Onsager's lower bound for the actinium atom

The actinium atom has 89 electrons and a fixed nucleus, with H = Σᵢ(−½∇ᵢ² − 89/rᵢ) + W (continuum, nonrelativistic, atomic units), where W sums 1/rᵢⱼ over 3916 pairs. Bound its lowest energy E by replacing W with a one-electron potential.

Bounds are rounded outwards (lower ones down, upper ones up). Gaps and percentages come from the printed numbers.

The Hartree–Fock determinant [Rn] 6d² 7s ⁴F gives E ≤ −23722. Its repulsion, 8858, is a spherical Hartree energy of 9267 less X = 409 for exchange and self-interaction. Dropping W leaves hydrogenic shells with 2, 8, 18, 32 and 29 electrons, so E ≥ −89²(2/2 + 8/8 + 18/18 + 32/32 + 29/50) ≥ −36279.

Smear each electron into a unit cloud ∝ exp(−|x − xᵢ|²/s²). By Newton's theorem two clouds repel by at most 1/rᵢⱼ, and the 89 clouds minus any screening charge σ have positive Coulomb energy, a square that we drop. If σ is a sum of Gaussians with charges q and radii a,

W ≥ Σᵢu(rᵢ) − D,  u(r) = Σq erf(r/√(a² + s²))/r − 1/(√(2π)s),  D = ΣΣqq′/√(π(a² + a′²)).

The electrons are now independent, so E is at least the sum of the 89 lowest levels of −½∇² − 89/r + u, less D. One Gaussian, with q = 65.7, a = 0.22 and s = 0.061, makes u = 65.7 erf(r/√0.052121)/r − 1/(0.061√(2π)) and D = 65.7²/(0.22√(2π)) ≤ 7827.42. Sturm counts bound the levels from below, per electron: 1s² −3643.11, 2s² −682.55, 2p⁶ −679.59, 3s² −169.68, 3p⁶ −164.36, 3d¹⁰ −153.00, 4s² −51.54, 4p⁶ −47.50, 4d¹⁰ −38.93, 5s² −28.68, 5p⁶ −27.09, 4f¹⁴ −25.70, 5d¹⁰ −23.96, 6s² −19.85, 6p⁶ −19.08, 5f³ −19.06, so E ≥ −17392.42 − 7827.42 ≥ −25220.

Mean radii run from 0.017 to 5.4, so let each electron take, at each r, the allowed s that makes u largest. Each row refits the parameters (the first four rows start from the later ones), and its gap is measured from −23722.

Gaussians in σ | total charge | allowed widths | E ≥ | gap | gap/X | seconds
1 | 65.7 | 0.061 | −25220 | 1498 | 3.66 | 0.4
6 | 87.98 | 0.047 | −24627 | 905 | 2.21 | 0.4
5 | 88.1 | 0.028, 0.1 | −24299 | 577 | 1.41 | 0.6
6 | 87.8 | 0.021, 0.055, 0.16 | −24216 | 494 | 1.21 | 0.6
1 | 65.5 | all | −24942 | 1220 | 2.98 | 0.3
2 | 77.9 | all | −24237 | 515 | 1.26 | 0.3
3 | 84.4 | all | −24144 | 422 | 1.03 | 0.9
4 | 87.1 | all | −24122 | 400 | 0.978 | 1
5 | 87.5 | all | −24120 | 398 | 0.973 | 2
6 | 89.1 | all | −24118 | 396 | 0.968 | 2

Of the first row's gap, more Gaussians alone remove 40%, free widths alone 19%, and both 74%.

With the single width 0.047, (q, a) = (0.78, 0.045), (5, 0.057), (15.3, 0.11), (32.5, 0.28), (23.9, 0.71), (10.5, 2.1) gives D ≤ 8724.38 and, per electron, the lower bounds 1s² −3565.60, 2s² −631.23, 2p⁶ −621.41, 3s² −159.32, 3p⁶ −151.06, 3d¹⁰ −132.31, 4s² −44.13, 4p⁶ −39.98, 4d¹⁰ −31.38, 4f¹⁴ −18.87, 5s² −15.58, 5p⁶ −14.01, 5d¹⁰ −11.15, 6s² −9.48, 6p⁶ −9.07, 7s² −8.62, 7p −8.58, so E ≥ −15902.26 − 8724.38 ≥ −24627.

The last row's (q, a) = (1.6, 0.016), (5.3, 0.044), (15.1, 0.11), (33.2, 0.29), (23.2, 0.73), (10.7, 1.9) gives D ≤ 9273.72 (the unrounded sum of self-energies near 63.8, 255, 827, 1516, 294, 24.0 and cross terms near 204, 245, 206, 57.4, 10.2, 762, 677, 190, 33.7, 1824, 535, 95.8, 1106, 209, 138). At a few radii, with one term for each Gaussian and the smeared electron's self-energy last, adding the terms as rounded:

r | best s | u(r) | screened charge 89 − ru
0.01 | 0.012 | 83 + 129 + 154 + 129 + 36 + 6 − 33 = 504 | 84.0
0.03 | 0.017 | 50 + 112 + 149 + 129 + 36 + 6 − 23 = 459 | 75.2
0.1 | 0.037 | 16.0 + 52.3 + 117.3 + 123.3 + 35.6 + 6.3 − 10.8 = 340.0 | 55.0
0.3 | 0.086 | 5.3 + 17.7 + 50.2 + 92.9 + 33.7 + 6.3 − 4.6 = 201.5 | 28.6
1 | 0.31 | 1.60 + 5.30 + 15.10 + 33.17 + 21.47 + 5.75 − 1.29 = 81.10 | 7.9
3 | 1.1 | 0.53 + 1.77 + 5.03 + 11.06 + 7.72 + 3.38 − 0.36 = 29.13 | 1.6
10 | 4.2 | 0.160 + 0.530 + 1.509 + 3.317 + 2.318 + 1.068 − 0.095 = 8.807 | 0.9

Its lowest levels, beside those of the bare nucleus:

subshell | electrons | −89²/2n² | level ≥ | running sum
1s | 2 | −3961 | −3472.62 | −6945.24
2s | 2 | −990 | −601.99 | −8149.22
2p | 6 | −990 | −583.39 | −11649.56
3s | 2 | −440 | −151.00 | −11951.56
3p | 6 | −440 | −141.62 | −12801.28
3d | 10 | −440 | −123.65 | −14037.78
4s | 2 | −248 | −37.53 | −14112.84
4p | 6 | −248 | −33.18 | −14311.92
4d | 10 | −248 | −24.94 | −14561.32
4f | 14 | −248 | −13.52 | −14750.60
5s | 2 | −158 | −7.93 | −14766.46
5p | 6 | −158 | −6.26 | −14804.02
5d | 10 | −158 | −3.33 | −14837.32
6s | 2 | −110 | −1.14 | −14839.60
6p | 6 | −110 | −0.69 | −14843.74
5f | 3 | −158 | −0.17 | −14844.25

So E ≥ −14844.25 − 9273.72 ≥ −24118, and the gap of 396 is 1.7% of the upper bound's size and 4.5% of the repulsion. Compared with the determinant, the lowest filling has 3 more in 5f, with 2 fewer in 6d and 1 fewer in 7s. Deleting each Gaussian in turn, without refitting, costs 66, 369, 1385, 2375, 437 and 29.

Evaluating each step in the determinant splits the gap (uncertified):

source | first row | last row
smearing | 596 | 171
square: clouds about their spherical mean | 337 | 220
square: that mean minus σ | 428 | 2
the rest: orbital relaxation, mesh and rounding | 137 | 3

The hole energy, u minus the potential of σ, stands in for exchange. Per electron:

orbital | ⟨r⟩ | s there | exchange | hole energy | ratio
1s | 0.017 | 0.013 | −31.3 | −47.8 | 1.5
2s | 0.071 | 0.029 | −13.1 | −22.7 | 1.7
2p | 0.060 | 0.026 | −13.0 | −25.2 | 1.9
3s | 0.18 | 0.057 | −6.70 | −12.1 | 1.8
3p | 0.17 | 0.054 | −6.57 | −12.8 | 1.9
3d | 0.15 | 0.049 | −6.42 | −13.5 | 2.1
4s | 0.38 | 0.11 | −3.62 | −6.55 | 1.8
4p | 0.38 | 0.11 | −3.47 | −6.62 | 1.9
4d | 0.38 | 0.11 | −3.19 | −6.58 | 2.1
4f | 0.37 | 0.10 | −2.74 | −6.39 | 2.3
5s | 0.80 | 0.24 | −1.56 | −3.02 | 1.9
5p | 0.84 | 0.25 | −1.41 | −2.90 | 2.1
5d | 0.95 | 0.29 | −1.07 | −2.55 | 2.4
6s | 1.8 | 0.62 | −0.535 | −1.15 | 2.1
6p | 2.1 | 0.74 | −0.422 | −1.00 | 2.4
6d | 3.3 | 1.2 | −0.244 | −0.580 | 2.4
7s | 5.4 | 2.2 | −0.111 | −0.287 | 2.6

Summed over the determinant's electrons, hole energies overshoot exchange by 33, 92, 119, 110, 27, 5.4 and 0.18 in shells n = 1, 2, 3, 4, 5, 6 and 7. The Thomas–Fermi energy −0.768745 × 89^(7/3) = −27187 is provably too low, and with Scott's term 89²/2 it becomes −23227, which is provably too high. The gap is 2555 times the 7s orbital's binding energy, 0.155, far too coarse for ionization energies.